Does a sum of classical squares stay positive?

(a) On the line, with [x, p] = i, let H be the Weyl-ordered operator with the symbol h = (3x² + p² − 2)² + (1/4)p². Prove or refute the claim H ≥ 0, and enclose E₀, the infimum of ⟨H⟩.
(b) As in (a), with h = (3x² + p² − 2)² + 2p².

Bounds are rounded outwards (lower ones down, upper ones up). Gaps and percentages come from the rounded numbers as printed.

(a) Expanded, h = 9x⁴ + 6x²p² + p⁴ − 12x² − 15p²/4 + 4. Weyl ordering turns x²p² into px²p − 1/2. So H = p⁴ + 6px²p − (15/4)p² + 9x⁴ − 12x² + 1.

H is real, so take ψ real. Products are reduced by parts: ∫fψψ′ = −½∫f′ψ², ∫fψ′ψ″ = −½∫f′ψ′² and ∫fψψ″ = ∫(½f″ψ² − fψ′²).

The squares
  ‖ψ″ − 3x²ψ + (33/16)ψ‖² = ⟨p⁴ + 6px²p − (33/8)p² + 9x⁴ − (99/8)x² − 447/256⟩
  (3/8)‖ψ′ + xψ‖² = ⟨(3/8)p² + (3/8)x² − 3/8⟩
add up to ⟨H − 799/256⟩, so E₀ ≥ 799/256 > 3.1210.

The state e^(−5x²/6) has ⟨p⁴⟩ = 25/12, ⟨px²p⟩ = 3/4, ⟨p²⟩ = 5/6, ⟨x⁴⟩ = 27/100 and ⟨x²⟩ = 3/10, so E₀ ≤ 25/12 + 9/2 − 25/8 + 243/100 − 18/5 + 1 = 1973/600 < 3.2884.

So 3.1210 ≤ E₀ ≤ 3.2884, a gap of 5.1% of |E₀|. Numerically (uncertified) E₀ ≈ 3.28623. On the same scale the lower bound misses it by 5.0%, and the upper by 0.066%. The claim holds here. It can fail: the symbol x²p² gives px²p − 1/2, whose infimum is −1/4.

(b) Expanded, h = 9x⁴ + 6x²p² + p⁴ − 12x² − 2p² + 4. So H = p⁴ + 6px²p − 2p² + 9x⁴ − 12x² + 1.

The squares
  ‖ψ″ − 3x²ψ + (23/10)ψ‖² = ⟨p⁴ + 6px²p − (23/5)p² + 9x⁴ − (69/5)x² − 71/100⟩
  (13/5)‖ψ′ + (21/26)xψ‖² = ⟨(13/5)p² + (441/260)x² − 21/10⟩
  (27/260)‖xψ‖² = ⟨(27/260)x²⟩
add up to ⟨H − 381/100⟩, so E₀ ≥ 381/100 = 3.81.

The state e^(−3x²/4) has ⟨p⁴⟩ = 27/16, ⟨px²p⟩ = 3/4, ⟨p²⟩ = 3/4, ⟨x⁴⟩ = 1/3 and ⟨x²⟩ = 1/3, so E₀ ≤ 27/16 + 9/2 − 3/2 + 3 − 4 + 1 = 75/16 = 4.6875.

So 3.8100 ≤ E₀ ≤ 4.6875, a gap of 19% of |E₀|. Numerically (uncertified) E₀ ≈ 4.68655. On the same scale the lower bound misses it by 19%, and the upper by 0.020%. The claim holds here.